An exciton in a spherical nanocrystal with an ionized donor

An electron (1) and a hole (2) have the mass ratio m₂/m₁ = 4. In excitonic units, without image forces, H = −0.4∇₁² − 0.1∇₂² − 2/r₁ + 2/r₂ − 1/r₁₂, in the continuum ball r < 0.25, with ψ = 0 at its wall. Enclose E, the lowest L = 0 level.

Bounds are rounded outwards (lower ones, floors and orbital energies down, and upper ones and Ritz values up). Gaps and differences come from the printed numbers.

With T₁ and T₂ the kinetic terms, 0.1T₁ + 0.005T₂ − 1/r₁₂ is hydrogen-like with 1/μ = 0.081, so it's at least −μ/2 ≥ −6.2. The rest, with 0.9T₁ and 0.995T₂, has independent particles. Their orbitals, bounded by local energies and named as in hydrogen, put floors under the first levels. The last column is an estimate from above, from the largest basis below.
level | orbitals | their energies | floor | Ritz value
1 | 1s 1s | 36.6, 33.5 | 63.9 | 69.7
2 | 1s 2s | 36.6, 86.5 | 116.9 | 122.6
3 | 2p 2p | 101.3, 46.5 | 141.6 | 153.5
4 | 1s 3s | 36.6, 168.7 | 199.1 | 205.1
5 | 2p 3p | 101.3, 113.4 | 208.5 | 220.8
Given a floor ρ under level 2, Temple's inequality is E ≥ ⟨H⟩ − variance/(ρ − ⟨H⟩) for ⟨H⟩ < ρ. Lehmann's method optimizes it, and can use any later floor that exceeds the previous level's Ritz value, as at levels 2, 3, 4 and 5.

Let x₁, x₂ and x₁₂ be the distances in units of the radius. Trial functions are (1 − x₁)(1 − x₂) times a polynomial Q in them.
Q = 1 has, in the unit ball, ⟨−½∇₁²⟩ = 5, ⟨−½∇₂²⟩ = 5, ⟨1/x₁⟩ = 5/2, ⟨1/x₂⟩ = 5/2 and ⟨1/x₁₂⟩ = 25/14. In H these count 12.8, 3.2, −8, 8 and −4 times. So ⟨H⟩ ≈ 64.00 + 16.00 − 20.00 + 20.00 − 7.14, and E ≤ 72.9. With variance 994.3, Temple subtracts 994.3/44.04: E ≥ 50.2, which is weaker than level 1's floor.
Q = 3 − x₁ + 4x₂ − x₁₂ has ⟨−½∇₁²⟩ = 70631/13834, ⟨−½∇₂²⟩ = 37598/6917, ⟨1/x₁⟩ = 18671/6917, ⟨1/x₂⟩ = 14501/6917 and ⟨1/x₁₂⟩ = 37552/20751. So ⟨H⟩ ≈ 65.352 + 17.394 − 21.594 + 16.771 − 7.239, and E ≤ 70.7. With variance 410.6, Temple subtracts 410.6/46.22: E ≥ 61.8, which is weaker than level 1's floor.
Q = 3 + 4x₁ + 19x₂ − 2x₁₂ − 5x₁² − 2x₁x₂ − 11x₂² − x₂x₁₂ + x₁₂² has ⟨−½∇₁²⟩ ≈ 5.00390, ⟨−½∇₂²⟩ ≈ 5.22825, ⟨1/x₁⟩ = 759864/291457, ⟨1/x₂⟩ ≈ 2.12124 and ⟨1/x₁₂⟩ ≈ 1.79055. So ⟨H⟩ ≈ 64.05 + 16.73 − 20.86 + 16.97 − 7.16, and E ≤ 69.8. With variance 30.76, Temple subtracts 30.76/47.17: E ≥ 69.0.

All Q up to a given degree, with gaps relative to ⟨1/r₁₂⟩ ≈ 7.14:
degree | functions | level whose floor is used | Lehmann lower | Ritz upper | relative gap | seconds, given the integrals
0 | 1 | 2 | 50 | 72.9 | 3.2 | 0.006
1 | 4 | 2 | 63.4 | 70.55 | 1.0 | 0.01
2 | 10 | 2 | 69.45 | 69.725 | 0.039 | 0.01
3 | 20 | 4 | 69.676 | 69.6899 | 0.0019 | 0.01
4 | 35 | 4 | 69.68558 | 69.68634 | 1.1e-4 | 0.02
5 | 56 | 4 | 69.686158 | 69.6862225 | 9.0e-6 | 0.02
7 | 120 | 4 | 69.6862124 | 69.68621577 | 4.7e-7 | 0.04
9 | 220 | 4 | 69.68621508 | 69.68621567 | 8.3e-8 | 0.09
The first of these printed bounds to beat the floor 63.9 is at degree 2.

At degree 5, keeping only some powers of x₁₂, with the best Ritz value standing for E:
powers | functions | Lehmann | Ritz | E − Lehmann | Ritz − E
0 only | 21 | 69.49 | 69.80 | 0.20 | 0.11
0, 2, 4 | 34 | 69.601 | 69.699 | 0.085 | 0.013
0, 1 | 36 | 69.676 | 69.6897 | 0.010 | 0.0035

The best function's kinetic energies are 64.00 and 16.80, and the central charge contributes −20.82 and 16.85 (uncertified). As the radius varies:
radius | lower | upper
0.15 | 205.163 | 205.164
0.2 | 112.252 | 112.253
0.25 | 69.686 | 69.687
0.3 | 46.805 | 46.806